A characteristic polynomial for the four-state quantum Potts model on a triangle

The bonds ⟨ij⟩ are 1–2, 1–3, 2–3. Each site has one of four colours. A bond with equal colours has energy J, and each change of one site's colour has amplitude −h. Enclose the lowest eigenvalue E₀ for
  (a) J = 6; h = 1
  (b) J = −3; h = 2
  (c) J = −1; h = 3
  (d) J = −4; h = 1

Bounds are rounded outwards (lower ones down, upper ones up). Percentages come from the rounded numbers as printed.

(a) No off-diagonal element is positive, so by Perron–Frobenius some ground state is nonnegative and has every symmetry. Up to the site permutations (1 2 3) and (1 2), and renaming the colours, the amplitudes (with their weights) are ψ₁ on AAA (4), ψ₂ on AAB (36), ψ₃ on ABC (24). The weight w counts the configurations that share an amplitude. H is symmetric for the squared norm Σ wψ², and ⟨H⟩ = Σ wψ(Hψ)/Σ wψ². On the amplitudes, H acts as
  (Hψ)₁ = 18ψ₁ − 9ψ₂
  (Hψ)₂ = −ψ₁ + 2ψ₂ − 4ψ₃
  (Hψ)₃ = −6ψ₂ − 3ψ₃
The sums of the principal minors, size by size, are 18 + 2 − 3 = 17; 27 − 54 − 30 = −57; −513. So q(x) = det(x − H) = x³ − 17x² − 57x + 513.

Expand about a whole number just below the spectrum: q(−7 + u) = u³ − 38u² + 328u − 264. The roots u are real because H is Hermitian, and positive because the signs alternate. With cₖ the coefficient of uᵏ, Σ 1/u = −c₁/c₀ and Σ 1/u² = (c₁² − 2c₀c₂)/c₀², and each sum exceeds the term of the lowest root. Σ 1/u = 41/33 gives E₀ ≥ −6.1952 (Newton's step), and Σ 1/u² = (328² − 2·264·38)/264² gives E₀ ≥ −7 + 264/√87520 ≥ −6.1077. The quotient of the sums is a weighted mean of the roots, so E₀ ≤ −7 + 328·264/87520 ≤ −6.0106. The trial state ψ = (1, 3, 6) has Hψ = (−9, −19, −36) and ⟨H⟩ = (−36 − 2052 − 5184)/(4 + 324 + 864) = −909/149 ≤ −6.1006.

Hence −6.1077 ≤ E₀ ≤ −6.1006, a gap of 0.12% of the trial energy's depth below the best unsymmetrized configuration (at 0). Numerically (uncertified) E₀ ≈ −6.10438, so the upper bound has 53% of the slack.

(b) Now
  (Hψ)₁ = −9ψ₁ − 18ψ₂
  (Hψ)₂ = −2ψ₁ − 11ψ₂ − 8ψ₃
  (Hψ)₃ = −12ψ₂ − 6ψ₃
The minors add to −9 − 11 − 6 = −26; 63 + 54 − 30 = 87; 486. So q(x) = x³ + 26x² + 87x − 486.

Now q(−21 + u) = u³ − 37u² + 318u − 108. Σ 1/u = 53/18 gives E₀ ≥ −20.6604, and Σ 1/u² = (318² − 2·108·37)/108² gives E₀ ≥ −21 + 108/√93132 ≥ −20.6462. Their quotient gives E₀ ≤ −21 + 318·108/93132 ≤ −20.6312. The trial state ψ = (8, 5, 4) has Hψ = (−162, −103, −84) and ⟨H⟩ = (−5184 − 18540 − 8064)/(256 + 900 + 384) = −7947/385 ≤ −20.6415.

Hence −20.6462 ≤ E₀ ≤ −20.6415, a gap of 0.040% of the trial energy's depth below the best unsymmetrized configuration (at −9). Numerically E₀ ≈ −20.64593, so the upper bound has 94% of the slack.

(c) Now
  (Hψ)₁ = −3ψ₁ − 27ψ₂
  (Hψ)₂ = −3ψ₁ − 13ψ₂ − 12ψ₃
  (Hψ)₃ = −18ψ₂ − 9ψ₃
The minors add to −3 − 13 − 9 = −25; −42 + 27 − 99 = −114; 1026. So q(x) = x³ + 25x² − 114x − 1026.

Now q(−28 + u) = u³ − 59u² + 838u − 186. Σ 1/u = 419/93 gives E₀ ≥ −27.7781, and Σ 1/u² = (838² − 2·186·59)/186² gives E₀ ≥ −28 + 186/√680296 ≥ −27.7745. Their quotient gives E₀ ≤ −28 + 838·186/680296 ≤ −27.7708. The trial state ψ = (1, 1, 1) has Hψ = (−30, −28, −27) and ⟨H⟩ = (−120 − 1008 − 648)/(4 + 36 + 24) = −111/4 = −27.75.

Hence −27.7745 ≤ E₀ ≤ −27.7708, a gap of 0.015% of the upper bound's depth below the best unsymmetrized configuration (at −3). Numerically E₀ ≈ −27.77448, so the upper bound has over 99% of the slack.

(d) Now
  (Hψ)₁ = −12ψ₁ − 9ψ₂
  (Hψ)₂ = −ψ₁ − 8ψ₂ − 4ψ₃
  (Hψ)₃ = −6ψ₂ − 3ψ₃
The minors add to −12 − 8 − 3 = −23; 87 + 36 = 123; 27. So q(x) = x³ + 23x² + 123x − 27 = (x + 9)(x² + 14x − 3). The lowest root is E₀ = −7 − 2√13 ≈ −14.2111.